A spin glass with unequal bonds on the square-octagon lattice, repeating every 24 sites

The infinite square-octagon lattice consists of the integer points (x, y) with exactly one coordinate divisible by 3, with metric R² = x² + y². Spins σ = ±1 have H = −Σ J σσ′, with bonds on the pairs at R² = 1 and those at 2. The couplings have periods (9,0) and (0,6). A cell's sites are a (1,0), b (2,0), c (4,0), d (5,0), e (7,0), f (8,0), g (0,1), h (3,1), i (6,1), j (0,2), k (3,2), l (6,2), m (1,3), n (2,3), o (4,3), p (5,3), q (7,3), r (8,3), s (0,4), t (3,4), u (6,4), v (0,5), w (3,5), x (6,5). Two letters name a bond, which may cross into the next cell. Unless listed, J = 1.

Sample 1: J = −1 on cd, hk, jr, ms, pu, qr; J = −2 on ch, ef, ux; J = 2 on bh, dx, lp, lq, mn, nt, ot, qu; J = −3 on fg, il; J = 3 on ag, cw, ei, op, rs.
Sample 2: J = −1 on bw, dx, hk, jr, ms, pu, qr, qu, tw; J = −2 on ab, gj; J = 2 on bh, ch, ei, jm, lq, op, ux; J = −3 on di, kn, ko, nt; J = 3 on lp, mn, ot.
Sample 3: J = −1 on bh, ef, ex, fg, il, op; J = −2 on jr, mn; J = 2 on bw, cw, ei, nt; J = −3 on ab, di, gj, jm, qu; J = 3 on ag, dx, hk, ko, ms, pu.
Sample 4: J = −1 on ag, cd, di, dx, ef, fg, ms, nt, qu, ux; J = −2 on gj; J = 2 on cw, ei, ex, jr, lq, op; J = −3 on jm, lp, rs; J = 3 on av, bh, fv, kn, mn, sv, tw.

Bound each sample's ground-state energy per cell, E₀, over all configurations of the infinite lattice.

Per cell, E = −S + 2W, where S is the sum of the strengths |J|, and W is that sum over the broken (positive) terms. A loop with a negative product of J is frustrated: it must break a bond. If such loops are weighted so that those through each term add to at most its strength, their total weight is at most W. Those tried here repeat no letter, and loops must close in the infinite lattice.

Sample 1 has S = 61. Its shortest candidates have 4 terms (agfv, bhcw, lpuq), and the best weights give W ≥ 3. Breaking av, bw, pu in every cell would pay for these, but gives abhknmjg no break. Allowing up to 8 terms (8 candidates) gives 4.
The certificate puts weight 1 on agfv, bhcw, lpuq, abhknmjg. So E₀ ≥ −61 + 2·4 = −53.
Setting σ = +1 only on a, b, d, e, g, h, i, r, s, v, x breaks bw, fv, gj, pu, so W = 4 and E₀ = −53. The shortest loops proved 75% of W.

Sample 2 has S = 59. Its shortest candidates have 4 terms (bhcw, knto), and the best weights give W ≥ 4. Breaking bw, kn in every cell would pay for these, but gives cdxupotw no break. Allowing up to 8 terms (6 candidates) gives 5.
The certificate puts weight 3 on knto; 1 on bhcw, efgjrqli. So E₀ ≥ −59 + 2·5 = −49.
Setting σ = −1 only on b, c, d, h, j, l, m, n, o, p, q, t breaks cw, il, nt, so W = 5 and E₀ = −49. The shortest loops proved 80% of W.

Sample 3 has S = 64. Its shortest candidates have 4 terms (agfv, bhcw, lpuq), and the best weights give W ≥ 3. Breaking av, bh, lp in every cell would pay for these, but gives cdxupotw no break. Allowing up to 8 terms (8 candidates) gives 4.
The certificate puts weight 1 on agfv, bhcw, lpuq, cdxupotw. So E₀ ≥ −64 + 2·4 = −56.
Setting σ = −1 only on a, e, g, i, m, q, r, s, v breaks bh, fv, lq, op, so W = 4 and E₀ = −56. The shortest loops proved 75% of W. A ground state can break terms with spare strength only at zero density, and here these are ab, ag, bw, di, dx, ef, ei, ex, gj, hk, il, jm, jr, kn, ko, mn, ms, nt, pu, qr, qu, rs, sv.

Sample 4 has S = 63. Its shortest candidates have 4 terms (jmsr, knto), and the best weights give W ≥ 2. Breaking ko, ms in every cell would pay for these, but gives abhknmjg no break. Allowing up to 8 terms (6 candidates) gives 4.
The certificate puts weight 1 on jmsr, knto, abhknmjg, efgjrqli. So E₀ ≥ −63 + 2·4 = −55.
Setting σ = −1 only on a, d, f, j, l, q, r, t, w, x, and reversing all spins with each step of (0,6), breaks ab, il, ms, ot, so W = 4 and E₀ = −55. The shortest loops proved 50% of W. Strength is spare on av, bh, bw, cd, ch, cw, di, dx, ei, ex, fv, jm, kn, lp, lq, mn, op, pu, qu, rs, sv, tw, ux.

All this took 0.6 s.